Barta's bound for the XXZ model on a triangular antiprism

For 6 spins 1/2, H = Σ (−SᵢˣSⱼˣ − SᵢʸSⱼʸ + 0.5 SᵢᶻSⱼᶻ) over 12 bonds: 1–2, 1–3, 1–4, 1–5, 2–3, 2–5, 2–6, 3–4, 3–6, 4–5, 4–6, 5–6. Bound the lowest energy E with total Sᶻ = 0, and the step from E to the lowest energy with Sᶻ = 1.

Bounds are rounded outwards (lower ones down, upper ones up) unless marked “about”, and the stars' minima are rounded down. Errors and the step's range come from the printed bounds.

Every exchange element is −1/2, though the graph has odd loops, so E ≥ min Hψ/ψ for any ψ > 0 on the 20 configurations with 3 spins down. If a counts antiparallel bonds, ψ = 1 has Hψ/ψ = 1.5 − 0.75a. As a is at most 8 and averages 12×2×3×3/(6×5) = 36/5, −4.5 ≤ E ≤ −3.900.

Take ψ = tᵃ with t = 1.15. Exchanging an antiparallel bond's spins adds −½t^(the change in a) to the diagonal energy. The worst configuration at each a:
a | configurations | down spins of the worst | Hψ/ψ
8 | 12 | {1,2,4} | −0.5 − ½(4 + 4t⁻²) ≥ −4.013
6 | 8 | {1,2,3} | −½(6t²) ≥ −3.968
So E ≥ −4.013. Raising t worsens the row a = 6, and lowering it a = 8. Numerically, those values of a hold 27% and 73% of the true state's weight.

For comparison, a star of d bonds with Sᶻ = m has its lowest level at −Δ/4 − ½√((d+1)²/4 + (Δ² − 1)m²) if |m| ≤ (d − 1)/2, where Δ = 0.5 is the zz coupling. Its polarized states, at Δd/4, lie higher. H is half the sum of the stars of 4 bonds around every site, with the minima −0.125 − ½√(2.5² − 0.75×0.5²), so E ≥ ½(−6×1.357) = −4.071.

The eigenvector certifies −4.00001 ≤ E ≤ −3.99999. Barta's and Rayleigh's bounds, each optimized, with parameters counted after symmetry and errors relative to that upper end:
  tᵃ (1 parameter): −4.00001 (<0.001%) and −3.99999 (<0.001%)
  + pairs at distance 2 (1 parameter): −4.00001 (<0.001%) and −3.99999 (<0.001%)
Rayleigh's best t is about 1.155, and at its unrounded value Barta's bound is about −4.00001.

With 2 spins down, such functions give [−3.38601, −3.386]. So by them alone the step lies between −3.38601 + 3.99999 = 0.61398 and −3.386 + 4.00001 = 0.61401. That sector's eigenvector certifies [−3.38601, −3.38600], and the two eigenvectors put the difference in [0.61398, 0.61401].